Kambe's coupling scheme for a Heisenberg magnet on a square pyramid

Site i has spin sᵢ and spin vector Sᵢ (ħ = 1). Find the lowest eigenvalue E₀, and the fields h at which the magnetization jumps when −hΣᵢ Sᵢᶻ is added, for
  (a) H = 3S₁·S₃ + 2S₁·S₄ + 2S₁·S₅ + 3S₂·S₃ + 2S₂·S₄ + 2S₂·S₅ + 2S₃·S₄ + 2S₃·S₅, with all spins 1/2
  (b) H = 3S₁·S₃ + S₁·S₄ + S₁·S₅ + 3S₂·S₃ + S₂·S₄ + S₂·S₅ + S₃·S₄ + S₃·S₅, with all spins 1
  (c) H = 4S₁·S₃ + 3S₁·S₄ + 3S₁·S₅ + 4S₂·S₃ + 3S₂·S₄ + 3S₂·S₅ + 3S₃·S₄ + 3S₃·S₅, with all spins 1/2
  (d) H = 2S₁·S₃ + S₁·S₄ + S₁·S₅ + 2S₂·S₃ + S₂·S₄ + S₂·S₅ + S₃·S₄ + S₃·S₅, with all spins 1/2

(a) Let A = S₁ + S₂, B = A + S₃, C = S₄ + S₅, S = B + C. Then
  H = 3A·S₃ + 2B·C = −(3/2)A² + (1/2)B² − C² + S² − 9/8.
These squares commute, a group of spin p has the square p(p + 1), and only the triangle rule ties their spins. For each spin of each group, keep the least sum of the terms within it, with the spins of its two parts that reach it:
  For A, spin 0 gives 0; 1 gives −3
  For B, spin 1/2 from (1, 1/2) gives −3 + 3/8 = −21/8; 3/2 from (1, 1/2) gives −3 + 15/8 = −9/8
  For C, spin 0 gives 0; 1 gives −2
  For S, spin 1/2 from (1/2, 1) gives −21/8 − 2 + 3/4 = −31/8; 3/2 from (1/2, 1) gives −21/8 − 2 + 15/4 = −7/8; 5/2 from (3/2, 1) gives −9/8 − 2 + 35/4 = 45/8

So E₀ = −31/8 − 9/8 = −5, at total spin 1/2. Every square is at its own optimum. The slopes of the lower convex hull of the last line are the fields: the magnetization jumps to 3/2 at h = 3 and to 5/2 at h = 13/2.

(b) With the same groups,
  H = 3A·S₃ + B·C = −(3/2)A² + B² − (1/2)C² + (1/2)S² − 3.
The least partial sums are
  For A, spin 0 gives 0; 1 gives −3; 2 gives −9
  For B, spin 0 from (1, 1) gives −3; 1 from (2, 1) gives −9 + 2 = −7; 2 from (2, 1) gives −9 + 6 = −3; 3 from (2, 1) gives −9 + 12 = 3
  For C, spin 0 gives 0; 1 gives −1; 2 gives −3
  For S, spin 0 from (1, 1) gives −7 − 1 = −8; 1 from (1, 2) gives −7 − 3 + 1 = −9; 2 from (1, 2) gives −7 − 3 + 3 = −7; 3 from (1, 2) gives −7 − 3 + 6 = −4; 4 from (2, 2) gives −3 − 3 + 10 = 4; 5 from (3, 2) gives 3 − 3 + 15 = 15

So E₀ = −9 − 3 = −12, at total spin 1. Minimizing each square separately would give −15, 25% too low. The magnetization jumps to 2 at h = 2, to 3 at h = 3, to 4 at h = 8 and to 5 at h = 11.

(c) With the same groups,
  H = 4A·S₃ + 3B·C = −2A² + (1/2)B² − (3/2)C² + (3/2)S² − 3/2.
The least partial sums are
  For A, spin 0 gives 0; 1 gives −4
  For B, spin 1/2 from (1, 1/2) gives −4 + 3/8 = −29/8; 3/2 from (1, 1/2) gives −4 + 15/8 = −17/8
  For C, spin 0 gives 0; 1 gives −3
  For S, spin 1/2 from (1/2, 1) gives −29/8 − 3 + 9/8 = −11/2; 3/2 from (1/2, 1) gives −29/8 − 3 + 45/8 = −1; 5/2 from (3/2, 1) gives −17/8 − 3 + 105/8 = 8

So E₀ = −11/2 − 3/2 = −7, at total spin 1/2. Every square is at its own optimum. The magnetization jumps to 3/2 at h = 9/2 and to 5/2 at h = 9.

(d) With the same groups,
  H = 2A·S₃ + B·C = −A² + (1/2)B² − (1/2)C² + (1/2)S² − 3/4.
The least partial sums are
  For A, spin 0 gives 0; 1 gives −2
  For B, spin 1/2 from (1, 1/2) gives −2 + 3/8 = −13/8; 3/2 from (1, 1/2) gives −2 + 15/8 = −1/8
  For C, spin 0 gives 0; 1 gives −1
  For S, spin 1/2 from (1/2, 1) gives −13/8 − 1 + 3/8 = −9/4; 3/2 from (1/2, 1) gives −13/8 − 1 + 15/8 = −3/4; 5/2 from (3/2, 1) gives −1/8 − 1 + 35/8 = 13/4

So E₀ = −9/4 − 3/4 = −3, at total spin 1/2. Every square is at its own optimum. The magnetization jumps to 3/2 at h = 3/2 and to 5/2 at h = 4.